The spin population of V in quartet VH⁺ from energy bounds alone

VH⁺ has a bond of 1.64 Å, with z pointing from V to H. Ĥ is the Coulomb Hamiltonian of 5 electrons (18 more are frozen) in 7 orbitals: 6σ² 1δ¹ 3π² of Hartree–Fock (ROHF) in def2-TZVP, and the 3 virtual combinations closest to the MINAO space. Its rounded integrals define a finite-basis problem, not the continuum one. Energies are in mEh, with totals counted from E(ROHF) = −943.201 Eh. The spin-averaged Fock levels are 6σ −603 (69% on H), 1δ −355/−42, 3π −345 (100% on V), 7σ −176 (93% on V) and 8σ 26 (77% on V). Percentages are uncertified weights of orbitals on atoms and, below, of vectors in excitations i → a of the ROHF determinant (only the largest are listed).

ψ is the lowest of 60 ⁴A₂ states (in C₂v), and A is the spin population of V, n↑ − n↓ on that atom for the largest S_z. Operators are projected on these states. Atomic orbitals are the valence MINAO functions, projected on the active orbitals and Löwdin-orthogonalized. Enclose ⟨A⟩ in ψ from the concavity of the lowest energy of Ĥ + λA, using a sharp floor under the second level and these trial states, found anew at each λ in fixed orbitals: Ritz vectors in the Hartree–Fock determinant's Krylov spaces. Bounds are rounded outwards. Widths are taken from the printed bounds; other table entries, intermediate steps and diagnostics use unrounded values.

As exceptions, the worked example's bounds on ⟨A⟩, its δ, each λ* and ratios quoted in the text come from the printed numbers. The Ritz bound U is rounded up, and Temple's L down.

Shell by shell, ROHF gives 1.000 (1δ) + 2×1.000 (3π) ≈ 3.00. A's spectrum lies between A₋ = 2 and A₊ = 4. With ψ as a trial state, the lowest ⁴A₂ level of Ĥ + λ(A − 3) obeys E₀(λ) ≤ E₀(0) + λ(⟨A⟩ − 3). So ⟨A⟩ is enclosed by a Ritz bound U ≥ E₀(0) and Temple's L = E − σ²/(β − E) ≤ E₀(±λ), where E and σ are a trial state's mean energy and spread. β is the second level (at λ = 0, 42% 3π² → 1δ 8σ) rounded down, and is proved by an untimed Cholesky factorization after lifting the lowest state. λ is in mEh.

Krylov 6 (6 functions) has U = −11.0386. At λ = 5, L = −10.73406 − 0.95702²/(21 + 10.73406) ≈ −10.7630, so ⟨A⟩ ≥ 3 + (−10.7630 + 11.0386)/5 ≈ 3.055. At λ = −5, L = −11.40432 − 0.99356²/(20 + 11.40432) ≈ −11.4358, so ⟨A⟩ ≤ 3 + (−11.0386 + 11.4358)/5 ≈ 3.080.
λ | E | σ | β | L | ⟨A⟩
−20 | −12.8481 | 1.05 | 18 | −12.8841 | ≤ 3.093
−10 | −11.8290 | 1.02 | 19 | −11.8627 | ≤ 3.083
−5 | −11.4043 | 0.994 | 20 | −11.4358 | ≤ 3.080
−2 | −11.1777 | 0.980 | 20 | −11.2086 | ≤ 3.085
−1 | −11.1070 | 0.976 | 20 | −11.1377 | ≤ 3.100
0 | −11.0387 | 0.972 | 20 | −11.0692 | –
1 | −10.9728 | 0.968 | 20 | −11.0031 | ≥ 3.035
2 | −10.9094 | 0.965 | 20 | −10.9396 | ≥ 3.049
5 | −10.7341 | 0.957 | 21 | −10.7630 | ≥ 3.055
10 | −10.4925 | 0.946 | 21 | −10.5209 | ≥ 3.051
20 | −10.2069 | 0.901 | 21 | −10.2329 | ≥ 3.040

Summed over excited states, the uncertified curvature −E₀″(0) is χ = 2×0.216²/164 (91% 6σ → 7σ) + 2×0.247²/253 (39% 6σ → 1δ) + 2×0.322²/271 (42% 6σ → 8σ) + 2×0.257²/273 (26% 6σ → 8σ) + … ≈ 0.00244. If the uncertainty δ = U − L(0) = 0.0306 and χ stayed constant, ±λ would give a width of 2δ/λ + χλ, which is least, 0.024, at λ* = √(0.0612/0.00244) ≈ 5.0. Of the actual 0.025, rounding aside, about 50% comes from curvature, 44% from the errors of L and the rest from the error of U.

For each trial space, trying round λ in a range set by λ*, the excitation gap and A's spread, and with the width in units of 0.0671, the distance from ROHF's 3.0000 to the uncertified true 3.0671:
trial | dimension | ms each | δ | λ* | best λ tried | lower | upper | width
ROHF | 1 | <0.1 | 380 | 560 | ±50 | A₋ | A₊ | 30
Krylov 2 | 2 | 0.2 | 23 | 140 | ±50 | 2.5 | A₊ | 22
Krylov 4 | 4 | 0.3 | 0.29 | 15 | 10, −20 | 3.023 | 3.106 | 1.2
Krylov 6 | 6 | 0.4 | 0.031 | 5.0 | ±5 | 3.055 | 3.080 | 0.37
Krylov 8 | 8 | 0.5 | 0.00023 | 0.43 | ±0.5 | 3.0660 | 3.0683 | 0.034

From Krylov 6 to Krylov 8, δ shrinks 130-fold and the width 11-fold. The ROHF value, 3.0000, is first excluded by Krylov 4, and Krylov 8 proves that correlation in this space raises ⟨A⟩ by 0.0660 to 0.0683. Of the uncertified shift, 0.0671, changes of spin occupation (chiefly 6σ −0.003, 1δ −0.002, 3π −0.003 and 8σ +0.009) supply −4×10⁻⁵. The other 0.0671 is off-diagonal, A_pq times the spin density matrix, with its largest term from 6σ–8σ (2×0.399×0.0855 ≈ 0.068).

Varying V–H, with new orbitals but λ kept near its best value above, Krylov 8 gives:
V–H | ROHF value | β − U | δ | λ | lower | upper
1.40 Å | 3 | 39 | 7.9×10⁻⁵ | ±0.2 | 3.0651 | 3.0663
1.64 Å | 3 | 31 | 0.00023 | ±0.5 | 3.0660 | 3.0683
1.80 Å | 3 | 27 | 0.0012 | ±1 | 3.0720 | 3.0776
2.00 Å | 3 | 24 | 0.0064 | ±2 | 3.086 | 3.102